A band-filling lower bound for the Hubbard model on the pyrochlore lattice at n = 1

Spin-½ electrons move on an infinite three-dimensional lattice with sites A, B, C and D in each cell. Each cell's bonds, with the far end's cell offset in brackets, are A–B, A–C, A–D, B–C, B–D, C–D, B–A(1,0,0), C–A(0,1,0), D–A(0,0,1), B–D(1,0,−1), B–C(1,−1,0), C–D(0,1,−1). Each site has six bonds.

  H = −Σ_bonds t T_ij + Σ_sites U d_i,

with T_ij = Σ_σ (c†_iσ c_jσ + h.c.), n_i = n_i↑ + n_i↓ and d_i = n_i↑ n_i↓. Here t = 1 and U = 2. There is n = 1 electron per site, and e is the ground-state energy per site. How well does Pauli's principle for the Hubbard operators bound e?

Bounds are rounded outwards (lower ones down, upper ones up). Gaps and percentages come from the printed numbers.

All sites are equivalent, so a ground state averaged over lattice symmetries and spin rotations has ⟨n_iσ⟩ = 1/2. Split c_σ into ξ_σ = c_σ(1 − n_−σ) and η_σ = c_σ n_−σ. Their mean anticommutators are 1/2 and 1/2, with no cross term. On a site Σ_σ η†η = 2d and ξ†η = 0, so for any μ and λ, H − μN is a quadratic form in (ξ, η). Each level ε of the hopping matrix gives it the block [[ε − μ, ε − λ], [ε − λ, ε − μ + 1]]. Since 0 ≤ A†A ≤ {A, A†} for any sum A of these operators, the matching block of occupations lies between 0 and diag(1/2, 1/2). Its least energy f is the sum of the negative eigenvalues of that diagonal matrix times the form's block. They solve E² − τE + D = 0, with τ the product's trace and D its determinant. With both spins,
  e ≥ μ + 2 avg f(ε),
where avg is the mean over the levels.

At wave vector k the levels solve ε⁴ − (12 + 2 cos k₁ + 2 cos k₂ + 2 cos k₃ + 2 cos(k₁ − k₃) + 2 cos(k₁ − k₂) + 2 cos(k₂ − k₃))ε² + (16 + 8 cos k₁ + 8 cos k₂ + 8 cos k₃ + 8 cos(k₁ − k₃) + 8 cos(k₁ − k₂) + 8 cos(k₂ − k₃))ε − 8 cos k₁ − 8 cos k₂ − 8 cos k₃ − 8 cos(k₁ − k₃) − 8 cos(k₁ − k₂) − 8 cos(k₂ − k₃) = 0. Let w sum the products of t over the walks of j steps from A to each site. By j:
    1: 1 on B(−1,0,0), C(0,−1,0), D(0,0,−1), B, C, D. Σw² = 6.
    2: 6 on A; 2 on 6 sites; 1 on 18 sites. Σw² = 78.
    3: 13 on 6 sites; 12 on A; 4 on 18 sites; 2 on 6 sites; 1 on 42 sites. Σw² = 1512.
    4: 78 on A; 50 on 6 sites; 25 on 12 sites; 24 on 6 sites; 12 on 6 sites; 8 on 12 sites; 7 on 24 sites; 6 on 6 sites; 2 on 24 sites; 1 on 54 sites. Σw² = 35214.
    5: 300 on A; 252 on 6 sites; 126 on 12 sites; 120 on 6 sites; 80 on 6 sites; 56 on 12 sites; 48 on 24 sites; 41 on 6 sites; 20 on 6 sites; 18 on 12 sites; 16 on 6 sites; 10 on 24 sites; 9 on 24 sites; 8 on 6 sites; 4 on 18 sites; 2 on 66 sites; 1 on 42 sites. Σw² = 902496.
    6: 1512 on A; 1176 on 6 sites; 682 on 12 sites; 641 on 6 sites; 460 on 6 sites; 348 on 12 sites; 291 on 24 sites; 242 on 6 sites; 156 on 6 sites; 140 on 12 sites; 120 on 6 sites; 83 on 12 sites; 80 on 12 sites; 72 on 24 sites; 62 on 6 sites; 44 on 18 sites; 25 on 24 sites; 24 on 12 sites; 22 on 6 sites; 21 on 24 sites; 14 on 12 sites; 12 on 24 sites; 10 on 6 sites; 6 on 26 sites; 3 on 48 sites; 2 on 54 sites; 1 on 54 sites. Σw² = 24590208.
The moment M_j = avg ε^j is (−1)^j w at the start, and M_2j = Σw². These and longer walks give M_1 = 0, M_2 = 6, M_3 = −12, M_4 = 78, M_5 = −300, M_6 = 1512, M_7 = −7056 and M_8 = 35214.

A site's |t| add up to 6, so x = ε/6 lies in [−1, 1], and any polynomial p(x) ≤ f there gives a bound. It suffices that p ≤ 0, p ≤ τ and p² − τp + D ≥ 0, which exact root isolation confirms. The mean of x^j is M_j/6^j.
  μ = 0.5, λ = 0: τ = ε, D = −0.0625, p = −3.598x² + 3x − 0.651, and 0.5 + 2(−0.651 − 3.598 × 1/6) gives e ≥ −2.0014.
  μ = 1.5, λ = 1.1: τ = ε − 1, D = 0.05ε − 0.115, p = −3.699x⁴ − 6.304x³ − 3.443x² + 5.319x − 1.127, and 1.5 + 2(−1.127 − 3.443 × 1/6 − 6.304 × (−1/18) − 3.699 × 13/216) gives e ≥ −1.6465.
  μ = 1.7, λ = 1.3: τ = ε − 1.2, D = 0.05ε − 0.125, p = −1.972x⁶ − 6.836x⁵ − 9.229x⁴ − 6.109x³ − 2.073x² + 5.625x − 1.305, and 1.7 + 2(−1.305 − 2.073 × 1/6 − 6.109 × (−1/18) − 9.229 × 13/216 − 6.836 × (−25/648) − 1.972 × 7/216) gives e ≥ −1.6335.
For the last, with each entry rounded from its exact value:
ε | τ | D | roots | f | p
−6 | −7.200 | −0.425 | −7.259, 0.059 | −7.259 | −7.259
−4.5 | −5.700 | −0.350 | −5.761, 0.061 | −5.761 | −5.761
−3 | −4.200 | −0.275 | −4.264, 0.064 | −4.264 | −4.266
−1.5 | −2.700 | −0.200 | −2.772, 0.072 | −2.772 | −2.775
0 | −1.200 | −0.125 | −1.296, 0.096 | −1.296 | −1.305
1.5 | 0.300 | −0.050 | −0.119, 0.419 | −0.119 | −0.167
3 | 1.800 | 0.025 | 0.014, 1.786 | 0 | −0.596
4.5 | 3.300 | 0.100 | 0.031, 3.269 | 0 | −5.723
6 | 4.800 | 0.175 | 0.037, 4.763 | 0 | −21.899

Upper bounds come from trial states. Uncorrelated sites, filled at random so as to minimize just the on-site terms, have energy 0. A Hartree–Fock state with no appreciable local spins and about equal densities on all sites gives e ≤ −1.4973. Separate rods holding 17/24 of the bonds, in matrix-product states of bond dimension 50, give e ≤ −1.0851. A gap is the distance from a lower bound to −1.4973, relative to the energy 1.4973 gained over the uncorrelated sites.

Higher degrees use longer walks:
highest degree allowed | μ | λ | lower bound | gap | seconds
2 | 0.5 | 0 | −2.0014 | 34% | 0.2
4 | 1.5 | 1.1 | −1.6465 | 10% | 0.2
6 | 1.7 | 1.3 | −1.6335 | 9.1% | 0.3
8 | 1.71 | 1.22 | −1.6302 | 8.9% | 0.3
12 | 1.6 | 1.12 | −1.6241 | 8.5% | 0.5
16 | 1.53 | 1.1 | −1.6207 | 8.2% | 0.6
24 | 1.53 | 1.11 | −1.6198 | 8.2% | 2

Bounding the two parts of H separately gives −2.0004 for the free band (at degree 24) and 0 for the on-site term, a gap of 34%. The table's last row closes 76% of that. With λ = μ, so that no multiple of ξ†η = 0 is added to H − μ Σ c†c, degree 24 gives −1.7748 in place of −1.6198.

Anderson's bound instead spreads one cell of H − μN over equivalent terms of an operator h on the sites A001 B001 C001 D001 D010 A011, numbered from 1, and takes its lowest level over all particle numbers. Sites are named by position, so B100 is site B of cell (1,0,0). The best weights, at μ = 2.6, round to
  h = −5.81(T_12 + T_14 + T_24)/3 − 6.01(T_13 + T_23 + T_34)/3 − 0.17(T_35 + T_36)/2 − 0.01 T_56 + 5.32(d_1 + d_2 + d_4)/3 + 2.68 d_3 − 7.41(n_1 + n_2 + n_4)/3 − 2.96 n_3 − 0.03(n_5 + n_6)/2.
With 0, 1, 2, … electrons the lowest levels are about 0.00, −8.51, −16.56, −16.83, −16.97, −17.011, −17.016, −17.021, −17.016, −16.94, −15.70, −14.46, −12.80. The proved minimum gives e ≥ [−17.0210 + 2.6 × 4]/4 ≥ −1.6553. A separate certificate, not shown, has less rounded coefficients, and its own minimum over all particle numbers gives −1.6532.
Below, n varies, and new upper bounds are from mean-field states.
n | separate parts | degree 24 | cluster | upper bound
1/4 | −1.1339 | −1.1186 | −1.4754 | −1.0944
1/2 | −1.9027 | −1.8080 | −2.2014 | −1.7690
3/4 | −2.1364 | −1.9169 | −2.2415 | −1.8430
1 | −2.0004 | −1.6198 | −1.6532 | −1.4973
The cluster never beats the degree-24 bound here.

Result: −1.6198 ≤ e ≤ −1.4973, a gap of 8.2%. The lower bound comes from band filling at degree 24, by a separate certificate that is not shown.